Lattice gas on a chain with the infinite-range repulsion 243(1/3)ʳ, altered at short range

Each site of an infinite chain holds at most one classical particle, and every pair at distance r costs V(r) = 243(1/3)ʳ, except that V(3) = 3. Bound the least energy per site, E₀, over all configurations of density θ = 2/9, 3/8, 5/11 or 2/3.

Bounds, including those on the terms of a sum, are rounded outwards (lower ones down, upper ones up). Gaps come from the printed bounds.

Number the particles along the chain. The distance from one to its k-th successor is an integer with mean k/θ. If a potential U is convex, Jensen's inequality says that it costs least when that distance takes only the two nearest integers. Summing over k gives Hubbard's lower bound.

Here V = 81, 27, 3, 3, 1, 1/3, … is not convex, as its second difference is −2 at r = 4. The greatest convex U below V differs from it in U(4) = 2.

Another bound treats distances below R exactly, by a linear program over the frequencies of R-site windows. The positive tail can be dropped, or kept as a convex potential by extending it linearly inwards. For R = 4 the extension is 9, 7 and 5 at r = 1, 2 and 3, which leaves 72, 20 and −2 for the windows. Hubbard's bound on the convex part is then added to theirs.

At θ = 2/9, k = 1 to 2 cost at least (U(4) + U(5))/2 = 1.5 and U(9) ≥ 0.01234 per particle. Each further 2 in k adds 9 to the distances, and all those terms add at least 0.00010. The sum, times θ, gives E₀ ≥ 0.33609. The most even pattern, 100010000 repeated, has E ≤ 0.44722. Repeating 100100001000010000 does better, with E ≤ 0.33794. So Hubbard's bound leaves a gap of 0.55% of that energy. The table gives the lower bounds from windows, with their gaps.

R | tail dropped | tail kept
4 | 0 (100%) | 0.00276 (99%)
6 | 0.33333 (1.4%) | 0.33609 (0.55%)
8 | 0.33333 (1.4%) | 0.33609 (0.55%)
10 | 0.33744 (0.15%) | 0.33792 (0.0059%)

So 0.33792 ≤ E₀ ≤ 0.33794.

At θ = 3/8, k = 1 to 3 cost at least (U(2) + 2U(3))/3 = 11, (2U(5) + U(6))/3 ≥ 0.7777 and U(8) ≥ 0.0370 per particle. Each further 3 in k adds 8 to the distances, and all those terms add at least 0.0024. The sum, times θ, gives E₀ ≥ 4.4314. Particles at ⌊k/θ⌋ repeat 10100100 and have just these distances, at all of which U = V, so they are a ground state, and the same series, rounded up, gives E₀ ≤ 4.4315.

At θ = 5/11, k = 1 to 5 cost at least (4U(2) + U(3))/5 = 22.2, (3U(4) + 2U(5))/5 = 1.6, (2U(6) + 3U(7))/5 = 0.2, (U(8) + 4U(9))/5 ≥ 0.017 and U(11) ≥ 0.0013 per particle. Each further 5 in k adds 11 to the distances, and all those terms add at least 0.00014. The sum, times θ, gives E₀ ≥ 10.917. The most even pattern, 10101010100 repeated, has E ≤ 11.191. No period of up to 18 sites does better. So Hubbard's bound leaves a gap of 2.4%.

R | tail dropped | tail kept
4 | 10.090 (9.8%) | 11.190 (0.0089%)
6 | 11.090 (0.90%) | 11.190 (0.0089%)
8 | 11.181 (0.089%) | 11.190 (0.0089%)
10 | 11.189 (0.018%) | 11.190 (0.0089%)

So 11.190 ≤ E₀ ≤ 11.191, which meet to within rounding.

At θ = 2/3, k = 1 to 2 cost at least (U(1) + U(2))/2 = 54 and U(3) = 3 per particle. Each further 2 in k adds 3 to the distances, and all those terms add at least 1.923. The sum, times θ, gives E₀ ≥ 39.282. The most even pattern, 110 repeated, has E ≤ 39.616. No period of up to 18 sites does better. So Hubbard's bound leaves a gap of 0.84%.

R | tail dropped | tail kept
4 | 38.000 (4.1%) | 39.615 (0.0025%)
6 | 39.333 (0.71%) | 39.615 (0.0025%)
8 | 39.592 (0.061%) | 39.615 (0.0025%)
10 | 39.613 (0.0076%) | 39.615 (0.0025%)

So 39.615 ≤ E₀ ≤ 39.616, which meet to within rounding.

The linear programs took 0.4 s.